Casimir bounds for Cr₇V₆ as a polyhedron of 2 triangles, 6 quadrilaterals and 2 hexagons

Sites 1, 6, 7, 10, 11, 12 are V⁴⁺ (s = 1/2); sites 2, 3, 4, 5, 8, 9, 13 are Cr³⁺ (s = 3/2). H = Σ J Sᵢ·Sⱼ over 21 bonds (model values, cm⁻¹):
J = 200 on 1–6, 1–7, 6–7, 10–11, 10–12, 11–12
J = 30 on 1–2, 5–6, 7–8, 8–11, 9–10, 12–13
J = 10 on 2–3, 2–8, 3–4, 3–9, 4–5, 4–13, 5–8, 8–9, 8–13
Bound E₀, the lowest of its 1,048,576 energies, by splitting H into solvable pieces.

Bounds are rounded outwards (lower ones down, upper ones up). Gaps, the slack and its shares come from the printed numbers.

If H is a sum of pieces, E₀ is at least the sum of their lowest eigenvalues. S(A) sums the spins on the sites A, so S(A)² = Σ s(s+1) + 2Σ Sᵢ·Sⱼ. Two such spins of sizes a and b, coupled to c (written a ⊗ b → c), have S(A)·S(B) = [c(c+1) − a(a+1) − b(b+1)]/2. Images are under the 4 symmetries generated by (1 6)(2 5)(3 4)(9 13)(10 12) and (1 10)(2 9)(5 13)(6 12)(7 11).

Minimizing each bond, E₀ ≥ −6×30×(1/2)×(3/2 + 1) − 6×200×(1/2)×(1/2 + 1) − 9×10×(3/2)×(3/2 + 1) = −1462.5. That would need S₈·S(2,5,7,9,11,13) = −4×3.75 − 2×1.25 = −17.5, below its minimum −12.

A star is a site with some of its neighbours. A linear program shares the couplings among stars:
  10 S₈·S(2,5,9,13) ≥ −10×(3/2)×(6 + 1) = −105
  30 S₁·S(2,6,7) ≥ −30×(1/2)×(5/2 + 1) = −52.5; likewise S₆·S(1,5,7), S₁₀·S(9,11,12) and S₁₂·S(10,11,13)
  5 S₃·S(2,4,9) ≥ −5×(3/2)×(9/2 + 1) = −41.25; likewise S₄·S(3,5,13)
  30 S₇·S(1,6,8) ≥ −30×(1/2)×(5/2 + 1) = −52.5; likewise S₁₁·S(8,10,12)
  70 S₁·S(6,7) ≥ −70×(1/2)×(1 + 1) = −70; likewise S₆·S(1,7), S₁₀·S(11,12) and S₁₂·S(10,11)
  5 S₃·S(2,9) ≥ −5×(3/2)×(3 + 1) = −30; likewise S₄·S(5,13)
  70 S₇·S(1,6) ≥ −70×(1/2)×(1 + 1) = −70; likewise S₁₁·S(10,12)
Pairs in several pieces get their full J: 2×70 + 2×30 = 200 on 1–6, 1–7; 2×5 = 10 on 2–3, 3–4 (and pairs equivalent by symmetry). So E₀ ≥ −105 − 4×52.5 − 2×41.25 − 2×52.5 − 4×70 − 2×30 − 2×70 = −982.5. No weights do better: ⟨Sᵢ·Sⱼ⟩ = −0.75 on 1–2, 5–6, 7–8, 8–11, 9–10, 12–13; −0.5 on 1–6, 1–7, 6–7, 10–11, 10–12, 11–12; −3 on 2–3, 3–9, 4–5, 4–13; −2.625 on 2–8, 5–8, 8–9, 8–13; −2.25 on 3–4 obeys all such inequalities at this energy. But it makes S(1,6,7)² = 2.25 + 2×(−3×0.5) = −0.75, below its minimum 0.75.

Adding triangles:
  10 S₈·S(2,5,7,9,11,13) ≥ −10×(3/2)×(7 + 1) = −120
  5 S₃·S(2,4,9) ≥ −5×(3/2)×(9/2 + 1) = −41.25; likewise S₄·S(3,5,13)
  100 S(1,6,7)² ≥ 100×(1/2)×(3/2) = 75; likewise S(10,11,12)²
  5 S₃·S(2,9) ≥ −5×(3/2)×(3 + 1) = −30; likewise S₄·S(5,13)
  20 S₈·S(7,11) ≥ −20×1×(3/2 + 1) = −50
  30 S₁·S₂ ≥ −30×(1/2)×(3/2 + 1) = −37.5; likewise S₅·S₆, S₉·S₁₀ and S₁₂·S₁₃
Pairs in several pieces get their full J: 2×5 = 10 on 2–3, 3–4; 20 + 10 = 30 on 7–8 (and pairs equivalent by symmetry). Subtract the squares' s(s+1) terms, 600×0.75 = 450. So E₀ ≥ −120 − 2×41.25 + 2×75 − 2×30 − 50 − 4×37.5 − 450 = −762.5. Bicliques such as S(1,8)·S(2,7) gain nothing.

Any state's mean energy bounds E₀ from above. A collinear state with 2, 5, 7, 9, 11, 13 down frustrates 1–6, 3–4, 10–12 and gives −4×50 − 14×22.5 + 22.5 + 2×50 = −392.5. In a coupled state Sᵢ acts as gᵢS(A) (projection theorem), with g = 1 at first. Joining A to B adds the energy K times the product S(A)·S(B), where K = Σ J gᵢgⱼ over the bonds between them:
  Align S(1,6) to 1: g = 1/2, inner bonds 200×0.25 = 50.
  Align S(2,9) to 3: g = 1/2.
  Align S(4,8) to 3: g = 1/2.
  Align S(5,13) to 3: g = 1/2.
  Align S(10,12) to 1: g = 1/2, inner bonds 200×0.25 = 50.
  S(2,9) with S₃, 3 ⊗ 3/2 → 3/2: product (3.75 − 12 − 3.75)/2 = −6, K = 2×10×(1/2) = 10, energy −60; g scales by (12 − 6)/3.75 = 8/5 and −3/5.
  S(10,12) with S₁₁, 1 ⊗ 1/2 → 1/2: product (0.75 − 2 − 0.75)/2 = −1, K = 2×200×(1/2) = 200, energy −200; g scales by (2 − 1)/0.75 = 4/3 and −1/3.
  S(2,3,9) with S(5,13), 3/2 ⊗ 3 → 9/2: product (24.75 − 3.75 − 12)/2 = 4.5, K = 0, energy 0; g scales by (3.75 + 4.5)/24.75 = 1/3 and 2/3.
  S(1,6) with S₇, 1 ⊗ 1/2 → 1/2: product (0.75 − 2 − 0.75)/2 = −1, K = 2×200×(1/2) = 200, energy −200; g scales by (2 − 1)/0.75 = 4/3 and −1/3.
  S(2,3,5,9,13) with S(4,8), 9/2 ⊗ 3 → 3/2: product (3.75 − 24.75 − 12)/2 = −16.5, K = 2×10×(4/15)×(1/2) + 10×(−1/5)×(1/2) + 4×10×(1/3)×(1/2) = 25/3, energy −137.5; g scales by (24.75 − 16.5)/3.75 = 11/5 and −6/5.
  S(1,6,7) with S(10,11,12), 1/2 ⊗ 1/2 → 1: product (2 − 0.75 − 0.75)/2 = 0.25, K = 0, energy 0; g scales by 1/2 and 1/2.
  S(1,6,7,10,11,12) with S(2,3,4,5,8,9,13), 1 ⊗ 3/2 → 1/2: product (0.75 − 2 − 3.75)/2 = −2.5, K = 2×30×(1/3)×(44/75) + 2×30×(1/3)×(11/15) + 2×30×(−3/5)×(−1/6) = 32.4, energy −81.
So E₀ ≤ 2×50 − 60 − 2×200 − 137.5 − 81 = −578.5, with S = 1/2.

method | certified E₀ | relative gap to −639.54
21 bonds | ≥ −1462.50 | 129%
+ 105 stars | ≥ −982.50 | 54%
+ 2 triangles | ≥ −762.50 | 19%
+ 6 bicliques | ≥ −762.50 | 19%
+ mixtures of S(A)², S(B)², S(A)·S(B) on pairs, ≤ 6 connected sites, stars or bicliques (0.2 s) | ≥ −705.67 | 10%
SDP, ⟨O†O⟩ ≥ 0 for O linear in the spins (25 moments, <0.1 s) | ≥ −1017.61 | 59%
SDP, O quadratic (726 moments, 0.6 s) | ≥ −650.24 | 1.7%
collinear | ≤ −392.50 | 39%
coupled | ≤ −578.50 | 9.5%
matrix-product state (80 multiplets kept, S = 3/2, 1 s) | ≤ −639.54 | 0

Uncertified ⟨Sᵢ·Sⱼ⟩, averaged over images, in the matrix-product state (coupled state in brackets): −0.95 (−0.55) on 1–2, −0.04 (0.25) on 1–6, −0.33 (−0.50) on 1–7, −2.44 (−2.88) on 2–3, −2.05 (−2.48) on 2–8, −1.74 (1.65) on 3–4, −0.72 (−0.25) on 7–8. The last split's slack, −639.54 + 762.5 = 122.96, divides among its pieces by how far their means in that state (from unrounded correlations) exceed their minima:
piece | mean | minimum | share with images
30 S₁·S₂ | −28.4 | −37.5 | 30%
10 S₈·S(2,5,7,9,11,13) | −96.3 | −120 | 19%
20 S₈·S(7,11) | −28.8 | −50 | 17%
5 S₃·S(2,4,9) | −33.1 | −41.25 | 13%
100 S(1,6,7)² | 82.2 | 75 | 12%
5 S₃·S(2,9) | −24.4 | −30 | 9%